A particle in a floor plan of 13 rectangles

· A · · · ·
B C D · E ·
F G H I J K
· L M · · ·

The columns are 3, 1, 3, 2, 2 and 2 wide, and the rows, from the top, 2, 1, 3 and 2 high. Bound the lowest eigenvalue λ of the continuum −∇² in the lettered region, with ψ = 0 on its walls. How much does λ rise when one rectangle is removed?

Bounds, including those on each rise, are rounded outwards (lower ones down, upper ones up). Gaps and rises come from the printed bounds.

Enlarging the region lowers λ, so the enclosing 13×8 box gives λ ≥ π²(1/169 + 1/64) ≥ 0.2126. Rounding it into a disc of the same area 58 also lowers it (Faber–Krahn), so λ ≥ 2.4048²π/58 ≥ 0.3132. Along a wall-to-wall chord of length ℓ, the kinetic energy is at least π²/ℓ² per unit probability. Summed over the axis-parallel chords through a point, 1/ℓ² is 1/169 + 1/64 = 233/10816 in G; 1/169 + 1/36 = 205/6084 in H; 1/64 + 1/49 = 113/3136 in C; 1/49 + 1/36 = 85/1764 in D; 1/169 + 1/16 = 185/2704 in F and J; 1/64 + 1/16 = 5/64 in L; and no less in A, B, E, I, K and M. So λ ≥ 233π²/10816 ≥ 0.2126.

The inscribed 7×4 rectangle BCDFGH gives λ ≤ 65π²/784 ≤ 0.8183. A better trial state mixes the normalized ground states of three rectangles, each extended by zero: u₁ on BCDFGH (7×4, level 0.8183), u₂ on CDGHLM (4×6, level 0.8911) and u₃ on FGHIJK (13×3, level 1.156). Where they overlap, (∫uᵢuⱼ, ∫∇uᵢ·∇uⱼ) is (0.564, 0.269) for u₁u₂; (0.581, 0.393) for u₁u₃; (0.529, 0.177) for u₂u₃. These are rounded to the safe side, and ψ = 5u₁ + 5u₂ + 2u₃ has ∫ψ² ≥ 104.4 and ∫|∇ψ|² ≤ 72.209, so λ ≤ 0.6917.

Hersch's method gives each shared edge its own number p, and adds p∫ψ² over that edge to the energy on one side and −p∫ψ² on the other, which changes nothing in total. Each rectangle then separates into intervals with these Robin coefficients at their ends (∞ at walls), and λ is at least the lowest rectangle's level. The table gives each interval's two coefficients and its ground state, with rounded constants and coordinates measured within the rectangle, and adds up the exact levels, each rounded down.

rectangle | x ends: ground state | y ends: ground state | level ≥
A | (∞, ∞): sin(πx) | (−3.05, ∞): sinh(3.05(2−y)) | 9.869 − 9.303 = 0.566
B | (∞, −0.38): sinh(0.219x) | (−0.79, ∞): sin(0.777(1−y)) | −0.048 + 0.604 = 0.556
C | (0.38, 0.03): cos(0.608x − 0.56) | (−0.68, 3.05): sin(0.406(1−y) + 0.13) | 0.369 + 0.164 = 0.533
D | (−0.03, ∞): sin(0.504(3−x)) | (−0.9, ∞): sin(0.542(1−y)) | 0.253 + 0.294 = 0.547
E | (∞, ∞): sin(πx/2) | (−1.57, ∞): sinh(1.38(1−y)) | 2.467 − 1.918 = 0.549
F | (∞, −0.41): sinh(0.283x) | (∞, 0.79): sin(0.786y) | −0.081 + 0.618 = 0.537
G | (0.41, −0.16): cos(0.412x − 0.78) | (0.87, 0.68): cos(0.603y − 0.96) | 0.170 + 0.363 = 0.533
H | (0.16, 0.73): sin(0.452(3−x) + 0.55) | (0.51, 0.9): sin(0.576(3−y) + 0.57) | 0.204 + 0.331 = 0.535
I | (−0.73, 0.52): cosh(0.743(2−x) + 0.87) | (∞, ∞): sin(πy/3) | −0.553 + 1.096 = 0.543
J | (−0.52, 0.82): sinh(0.482(2−x) + 0.67) | (∞, 1.57): sin(0.877y) | −0.233 + 0.769 = 0.536
K | (−0.82, ∞): sinh(0.739(2−x)) | (∞, ∞): sin(πy/3) | −0.546 + 1.096 = 0.550
L | (∞, −0.57): sin(1.09x) | (∞, −0.87): sinh(0.803y) | 1.184 − 0.645 = 0.539
M | (0.57, ∞): sin(0.742(3−x)) | (∞, −0.51): sinh(0.123y) | 0.550 − 0.016 = 0.534

Hence λ ≥ 0.533, set by C and G. Subdividing tightens this. Each row below uses the optimal p on its grid for the lower bound, and Rayleigh–Ritz with piecewise biquadratic functions for the upper one. Graded parts grow as 1:3:5:… from both ends.

parts per side | numbers p | functions | lower | upper | gap/upper | time
1 | 15 | 31 | 0.536 | 0.590 | 9.2% | 7 ms
2 equal | 82 | 165 | 0.548 | 0.583 | 6.0% | 20 ms
4 equal | 372 | 745 | 0.561 | 0.579 | 3.1% | 40 ms
8 equal | 1576 | 3153 | 0.5697 | 0.5775 | 1.4% | 0.1 s
8 graded | 1576 | 3153 | 0.5731 | 0.5767 | 0.62% | 0.1 s
16 graded | 6480 | 12961 | 0.5755 | 0.5766 | 0.19% | 0.6 s

The certificate's 0.533 closes 83% of the gap between Faber–Krahn's 0.3132 and the upper bound 0.5766.

Removing a rectangle can only raise λ. The same method encloses the new level, here for seven of the rectangles, favouring the well-occupied ones, beside the (uncertified) probability that each held before. Rises are measured from [0.5755, 0.5766].

removed | probability | lower | upper | rise
A | <0.1% | 0.5806 | 0.5823 | 0.69% to 1.2%
B | 1.0% | 0.6279 | 0.6303 | 8.8% to 9.6%
D | 2.5% | 0.7206 | 0.7232 | 24% to 26%
F | 11% | 0.7221 | 0.7243 | 25% to 26%
G | 17% | 0.9254 | 0.9295 | 60% to 62%
H, which cuts off EIJK | 55% | 1.205 | 1.209 | 108% to 111%
M | 7.7% | 0.7465 | 0.7478 | 29% to 30%